Lowest level of an octomino with free and attractive walls

· · A ·
B C D ·
E F G H

In the union of these 8 unit squares, a particle has the energy ∫|∇ψ|² + ∮αψ², so that ∂ψ/∂n + αψ = 0 on the boundary. Here α = −1 along the top of H; and α = 0 (free, or Neumann) on every other wall. Bound the lowest eigenvalue λ, in the continuum. How does λ respond to a change of one wall?

Bounds are rounded outwards (lower ones down, upper ones up). Gaps come from the printed bounds.

A constant ψ gives λ ≤ (−1×1)/8 = −1/8. Along a straight run of squares, the energy per unit probability is at least the lowest level of an interval with the same length and end coefficients.

direction | runs | length | α at the ends | level ≥
along x | A | 1 | 0, 0 | 0
along x | BCD | 3 | 0, 0 | 0
along x | EFGH | 4 | 0, 0 | 0
along y | ADG | 3 | 0, 0 | 0
along y | BE, CF | 2 | 0, 0 | 0
along y | H | 1 | −1, 0 | −1.440

No square's two runs are cheaper than H's, so slicing gives λ ≥ −1.44.

From above, try a piecewise bilinear ψ with these corner values:

 ·  ·  3  3  ·
 2  3  4  4  ·
 2  3  4  9 19
 2  3  5  9 10

Summed over A to H, ∫|∇ψ|² = (6 + 6 + 6 + 100 + 6 + 16 + 124 + 384)/6 = 108 and ∫ψ² = (444 + 228 + 444 + 1036 + 228 + 514 + 1702 + 5142)/36 = 541/2. The integral of ψ² is 613/3 where α = −1. So λ ≤ −578/1623 ≤ −0.3561.

Hersch's method gives each shared edge its own number p, and adds p∫ψ² over that edge to the energy on one side and −p∫ψ² on the other, which changes nothing in total. Each square then separates into intervals with these Robin coefficients at their ends (α at walls), and λ is at least the lowest square's level. The table gives each interval's two coefficients and its ground state, with rounded constants and coordinates measured within the square, and adds up the exact levels, each rounded down.

square | x ends: ground state | y ends: ground state | level ≥
A | (0, 0): 1 | (−0.5, 0): cosh(0.772(1−y)) | −0.596
B | (0, −0.5): cosh(0.772x) | (0, 0): 1 | −0.596
C | (0.5, −0.6): cosh(0.643x + 1.0) | (−0.2, 0): cosh(0.463(1−y)) | −0.414 − 0.215 = −0.629
D | (0.6, 0): cos(0.705(1−x)) | (−0.9, 0.5): cosh(0.986(1−y) + 0.56) | 0.497 − 0.972 = −0.475
E | (0, −0.5): cosh(0.772x) | (0, 0): 1 | −0.596
F | (0.5, −0.8): cosh(0.880x + 0.65) | (0, 0.2): cos(0.433y) | −0.774 + 0.187 = −0.587
G | (0.8, −1.1): cosh(1.14x + 0.87) | (0, 0.9): cos(0.827y) | −1.300 + 0.684 = −0.616
H | (1.1, 0): cos(0.890(1−x)) | (0, −1): cosh(1.20y) | 0.792 − 1.440 = −0.648

Hence λ ≥ −0.648, set by H. Subdividing tightens this. Each row below uses the optimal p on its grid for the lower bound, and Rayleigh–Ritz with piecewise biquadratic functions for the upper one. Graded parts grow as 1:3:5:… from both ends.

parts per side | numbers p | functions | lower | upper | gap/(−upper) | time
1 | 9 | 47 | −0.632 | −0.524 | 21% | 5 ms
2 equal | 50 | 157 | −0.586 | −0.539 | 8.7% | 10 ms
4 graded | 228 | 569 | −0.560 | −0.546 | 2.6% | 20 ms
8 graded | 968 | 2161 | −0.5517 | −0.5482 | 0.64% | 60 ms
16 graded | 3984 | 8417 | −0.54934 | −0.54846 | 0.16% | 0.2 s

With a single wall changed, the same two methods give these enclosures of λ, for six of the eight walls.

wall | α | lower | upper
top of A | 0 → ∞ | −0.5358 | −0.5341
top of BC | 0 → ∞ | −0.5158 | −0.5130
left of A | 0 → ∞ | −0.5236 | −0.5207
right of H | 0 → ∞ | 0.04974 | 0.04979
bottom of EFGH | 0 → ∞ | 0.3753 | 0.3756
right of AD | 0 → ∞ | −0.252 | −0.205